Envelope bounds from Coulomb and oscillator tangents

(a) A particle in three dimensions has H = −∇² + V with V = 2 ln r − 1/(2r) (ħ²/2m = 1). E(n, ℓ) is the level with n radial nodes and angular momentum ℓ. Enclose E(0, 2), E(0, 4) and E(1, 2).
(b) As in (a), with V = 4 ln r − 1/(2r).
(c) As in (a), with V = 8 ln r − 1/(2r).

Bounds are rounded outwards (lower ones down, upper ones up). Percentage gaps come from the rounded numbers as printed.

(a) Here V′ = 2/r + 1/(2r²), and
  (r²V′)′ = 2 ≥ 0
  (V′/r)′ = −4/r³ − 3/(2r⁴) ≤ 0
So V is convex in −1/r and concave in r². It lies above each tangent A − Z/r, with levels A − Z²/(2n + 2ℓ + 2)², and below each tangent B + ω²r², with levels B + ω(4n + 2ℓ + 3).

E(0, 2). The best Coulomb contact solves r³V′ = 18, near r = 2.88. At r = 3, Z = r²V′ = 13/2 and A = V + rV′ = 2 + 2 ln 3, so E ≥ 2 + 2 ln 3 − (13/12)² = 119/144 + 2 ln 3 > 3.02. For the oscillator r³V′ = 49/2 near 3.38. At r = 7/2, ω² = V′/(2r) = 30/343 and B = V − rV′/2 = 2 ln(7/2) − 17/14, so E ≤ 2 ln(7/2) − 17/14 + 7√(30/343) < 3.37.

E(0, 4). The best Coulomb contact solves r³V′ = 50, near r = 4.88. At r = 5, Z = r²V′ = 21/2 and A = V + rV′ = 2 + 2 ln 5, so E ≥ 2 + 2 ln 5 − (21/20)² = 359/400 + 2 ln 5 > 4.11. For the oscillator r³V′ = 121/2 near 5.38. At r = 5, ω² = V′/(2r) = 21/500 and B = V − rV′/2 = 2 ln 5 − 23/20, so E ≤ 2 ln 5 − 23/20 + 11√(21/500) < 4.33.

E(1, 2). The best Coulomb contact solves r³V′ = 32, near r = 3.88. At r = 4, Z = r²V′ = 17/2 and A = V + rV′ = 2 + 2 ln 4, so E ≥ 2 + 2 ln 4 − (17/16)² = 223/256 + 2 ln 4 > 3.64. For the oscillator r³V′ = 121/2 near 5.38. At r = 5, ω² = V′/(2r) = 21/500 and B = V − rV′/2 = 2 ln 5 − 23/20, so E ≤ 2 ln 5 − 23/20 + 11√(21/500) < 4.33.

The bounds, and their gap as a share of the state's kinetic energy, are
level | lower | upper | numerical (uncertified) | kinetic energy (uncertified) | gap
E(0, 2) | 3.02 | 3.37 | 3.165 | 1.09 | 32%
E(0, 4) | 4.11 | 4.33 | 4.200 | 1.05 | 21%
E(1, 2) | 3.64 | 4.33 | 3.957 | 1.06 | 65%

(b) Here V′ = 4/r + 1/(2r²), and
  (r²V′)′ = 4 ≥ 0
  (V′/r)′ = −8/r³ − 3/(2r⁴) ≤ 0
So V is convex in −1/r and concave in r².

E(0, 2). The best Coulomb contact solves r³V′ = 18, near r = 2.06. At r = 2, Z = r²V′ = 17/2 and A = V + rV′ = 4 + 4 ln 2, so E ≥ 4 + 4 ln 2 − (17/12)² = 287/144 + 4 ln 2 > 4.76. For the oscillator r³V′ = 49/2 near 2.41. At r = 5/2, ω² = V′/(2r) = 42/125 and B = V − rV′/2 = 4 ln(5/2) − 23/10, so E ≤ 4 ln(5/2) − 23/10 + 7√(42/125) < 5.43.

E(0, 4). The best Coulomb contact solves r³V′ = 50, near r = 3.47. At r = 7/2, Z = r²V′ = 29/2 and A = V + rV′ = 4 + 4 ln(7/2), so E ≥ 4 + 4 ln(7/2) − (29/20)² > 6.90. For the oscillator r³V′ = 121/2 near 3.83. At r = 4, ω² = V′/(2r) = 33/256 and B = V − rV′/2 = 4 ln 4 − 35/16, so E ≤ 4 ln 4 − 35/16 + 11√(33/256) < 7.31.

E(1, 2). The best Coulomb contact solves r³V′ = 32, near r = 2.77. At r = 3, Z = r²V′ = 25/2 and A = V + rV′ = 4 + 4 ln 3, so E ≥ 4 + 4 ln 3 − (25/16)² = 399/256 + 4 ln 3 > 5.95. For the oscillator r³V′ = 121/2 near 3.83. At r = 4, ω² = V′/(2r) = 33/256 and B = V − rV′/2 = 4 ln 4 − 35/16, so E ≤ 4 ln 4 − 35/16 + 11√(33/256) < 7.31.

The bounds, and their gap as a share of the state's kinetic energy, are
level | lower | upper | numerical (uncertified) | kinetic energy (uncertified) | gap
E(0, 2) | 4.76 | 5.43 | 5.044 | 2.12 | 32%
E(0, 4) | 6.90 | 7.31 | 7.074 | 2.07 | 20%
E(1, 2) | 5.95 | 7.31 | 6.601 | 2.09 | 65%

(c) Here V′ = 8/r + 1/(2r²), and
  (r²V′)′ = 8 ≥ 0
  (V′/r)′ = −16/r³ − 3/(2r⁴) ≤ 0
So V is convex in −1/r and concave in r².

E(0, 2). The best Coulomb contact solves r³V′ = 18, near r = 1.47. At r = 3/2, Z = r²V′ = 25/2 and A = V + rV′ = 8 + 8 ln(3/2), so E ≥ 8 + 8 ln(3/2) − (25/12)² > 6.90. For the oscillator r³V′ = 49/2 near 1.72. At r = 5/3, ω² = V′/(2r) = 747/500 and B = V − rV′/2 = 8 ln(5/3) − 89/20, so E ≤ 8 ln(5/3) − 89/20 + 7√(747/500) < 8.20.

E(0, 4). The best Coulomb contact solves r³V′ = 50, near r = 2.47. At r = 5/2, Z = r²V′ = 41/2 and A = V + rV′ = 8 + 8 ln(5/2), so E ≥ 8 + 8 ln(5/2) − (41/20)² > 11.12. For the oscillator r³V′ = 121/2 near 2.72. At r = 8/3, ω² = V′/(2r) = 1179/2048 and B = V − rV′/2 = 8 ln(8/3) − 137/32, so E ≤ 8 ln(8/3) − 137/32 + 11√(1179/2048) < 11.92.

E(1, 2). The best Coulomb contact solves r³V′ = 32, near r = 1.97. At r = 2, Z = r²V′ = 33/2 and A = V + rV′ = 8 + 8 ln 2, so E ≥ 8 + 8 ln 2 − (33/16)² = 959/256 + 8 ln 2 > 9.29. For the oscillator r³V′ = 121/2 near 2.72. At r = 3, ω² = V′/(2r) = 49/108 and B = V − rV′/2 = 8 ln 3 − 17/4, so E ≤ 8 ln 3 − 17/4 + 11√(49/108) < 11.95.

The bounds, and their gap as a share of the state's kinetic energy, are
level | lower | upper | numerical (uncertified) | kinetic energy (uncertified) | gap
E(0, 2) | 6.90 | 8.20 | 7.455 | 4.17 | 31%
E(0, 4) | 11.12 | 11.92 | 11.459 | 4.10 | 20%
E(1, 2) | 9.29 | 11.95 | 10.534 | 4.13 | 64%